Matching powers in a factorization for a sextic potential on the line

(a) A particle on the line has H = −d²/dx² + V with V = 9x⁶ + 3x⁴ − 35x²/4 (ħ²/2m = 1). E₀ is its lowest energy. Choose the factorization so as to cancel as much of V as possible. Does it give E₀ exactly?
(b) As in (a), with V = 9x⁶ + 9x⁴ − 27x²/4.
(c) As in (a), with V = 9x⁶ + 12x⁴ − 5x².

Bounds are rounded outwards (lower ones down, upper ones up). Percentages come from the rounded numbers as printed.

(a) The ground state has no node, so work among even states. By symmetry all formulas are written for x > 0.

For real W(x), integrating ‖ψ′ + Wψ‖² by parts gives H = A†A + U, with A = d/dx + W and U = V + W′ − W² (W(0) = 0 leaves no boundary term). As A†A ≥ 0, E₀ ≥ inf U, and a number lies under U if the difference can be written with no negative term. Take W = ax³ + bx, and cancel the coefficients in U of
  x⁶: 9 − a² = 0, take a = 3
  x⁴: 3 − 2ab = 3 − 6b = 0, so b = 1/2

With W = 3x³ + x/2,
  W′ = 9x² + 1/2 and W² = 9x⁶ + 3x⁴ + x²/4
  U = 1/2
is constant. A annihilates χ = exp(−∫W), and χ = e^(−3x⁴/4 − x²/4) has finite energy. So E₀ = 1/2 exactly.

For comparison: take ψ = (1 + 2x²)φ with φ = e^(−9x²/4), so that ψ′/φ = −9x³ − x/2. Averaging over the normalized φ², ⟨xⁿ⁺²⟩/⟨xⁿ⟩ = (n + 1)/9, so ⟨x²⟩ = 1/9, ⟨x⁴⟩ = 1/27, ⟨x⁶⟩ = 5/243, ⟨x⁸⟩ = 35/2187 and ⟨x¹⁰⟩ = 35/2187. Then
  norm = ⟨4x⁴ + 4x² + 1⟩ = 4/27 + 4/9 + 1 = 43/27
  kinetic = ⟨81x⁶ + 9x⁴ + x²/4⟩ = 5/3 + 1/3 + 1/36 = 73/36
  potential = ⟨36x¹⁰ + 48x⁸ − 14x⁶ − 32x⁴ − 35x²/4⟩ = 140/243 + 560/729 − 70/243 − 32/27 − 35/36 = −3211/2916
and E₀ ≤ (73/36 − 3211/2916)/(43/27) = 1351/2322 < 0.582. That is too high by 2.7% of the zero-point energy (3.02).

(b) Take W = ax³ + bx, and cancel the coefficients in U of
  x⁶: 9 − a² = 0, take a = 3
  x⁴: 9 − 2ab = 9 − 6b = 0, so b = 3/2

With W = 3x³ + 3x/2,
  W′ = 9x² + 3/2 and W² = 9x⁶ + 9x⁴ + 9x²/4
  U = 3/2
is constant. A annihilates χ = exp(−∫W), and χ = e^(−3x⁴/4 − 3x²/4) has finite energy. So E₀ = 3/2 exactly.

For comparison: take ψ = (1 + 2x²)φ with φ = e^(−21x²/8), so that ψ′/φ = −21x³/2 − 5x/4. Averaging over the normalized φ², ⟨xⁿ⁺²⟩/⟨xⁿ⟩ = 2(n + 1)/21, so ⟨x²⟩ = 2/21, ⟨x⁴⟩ = 4/147, ⟨x⁶⟩ = 40/3087, ⟨x⁸⟩ = 80/9261 and ⟨x¹⁰⟩ = 160/21609. Then
  norm = ⟨4x⁴ + 4x² + 1⟩ = 16/147 + 8/21 + 1 = 73/49
  kinetic = ⟨441x⁶/4 + 105x⁴/4 + 25x²/16⟩ = 10/7 + 5/7 + 25/168 = 55/24
  potential = ⟨36x¹⁰ + 72x⁸ + 18x⁶ − 18x⁴ − 27x²/4⟩ = 640/2401 + 640/1029 + 80/343 − 24/49 − 9/14 = −157/14406
and E₀ ≤ (55/24 − 157/14406)/(73/49) = 43809/28616 < 1.531. That is too high by 1.2% of the zero-point energy (2.49).

(c) Take W = ax³ + bx, and cancel the coefficients in U of
  x⁶: 9 − a² = 0, take a = 3
  x⁴: 12 − 2ab = 12 − 6b = 0, so b = 2

With W = 3x³ + 2x,
  W′ = 9x² + 2 and W² = 9x⁶ + 12x⁴ + 4x²
  U = 2
is constant. A annihilates χ = exp(−∫W), and χ = e^(−3x⁴/4 − x²) has finite energy. So E₀ = 2 exactly.

For comparison: take ψ = (1 + 8x²/3)φ with φ = e^(−3x²), so that ψ′/φ = −16x³ − 2x/3. Averaging over the normalized φ², ⟨xⁿ⁺²⟩/⟨xⁿ⟩ = (n + 1)/12, so ⟨x²⟩ = 1/12, ⟨x⁴⟩ = 1/48, ⟨x⁶⟩ = 5/576, ⟨x⁸⟩ = 35/6912 and ⟨x¹⁰⟩ = 35/9216. Then
  norm = ⟨64x⁴/9 + 16x²/3 + 1⟩ = 4/27 + 4/9 + 1 = 43/27
  kinetic = ⟨256x⁶ + 64x⁴/3 + 4x²/9⟩ = 20/9 + 4/9 + 1/27 = 73/27
  potential = ⟨64x¹⁰ + 400x⁸/3 + 337x⁶/9 − 44x⁴/3 − 5x²⟩ = 35/144 + 875/1296 + 1685/5184 − 11/36 − 5/12 = 2701/5184
and E₀ ≤ (73/27 + 2701/5184)/(43/27) = 16717/8256 < 2.025. That is too high by 1.0% of the zero-point energy (2.46).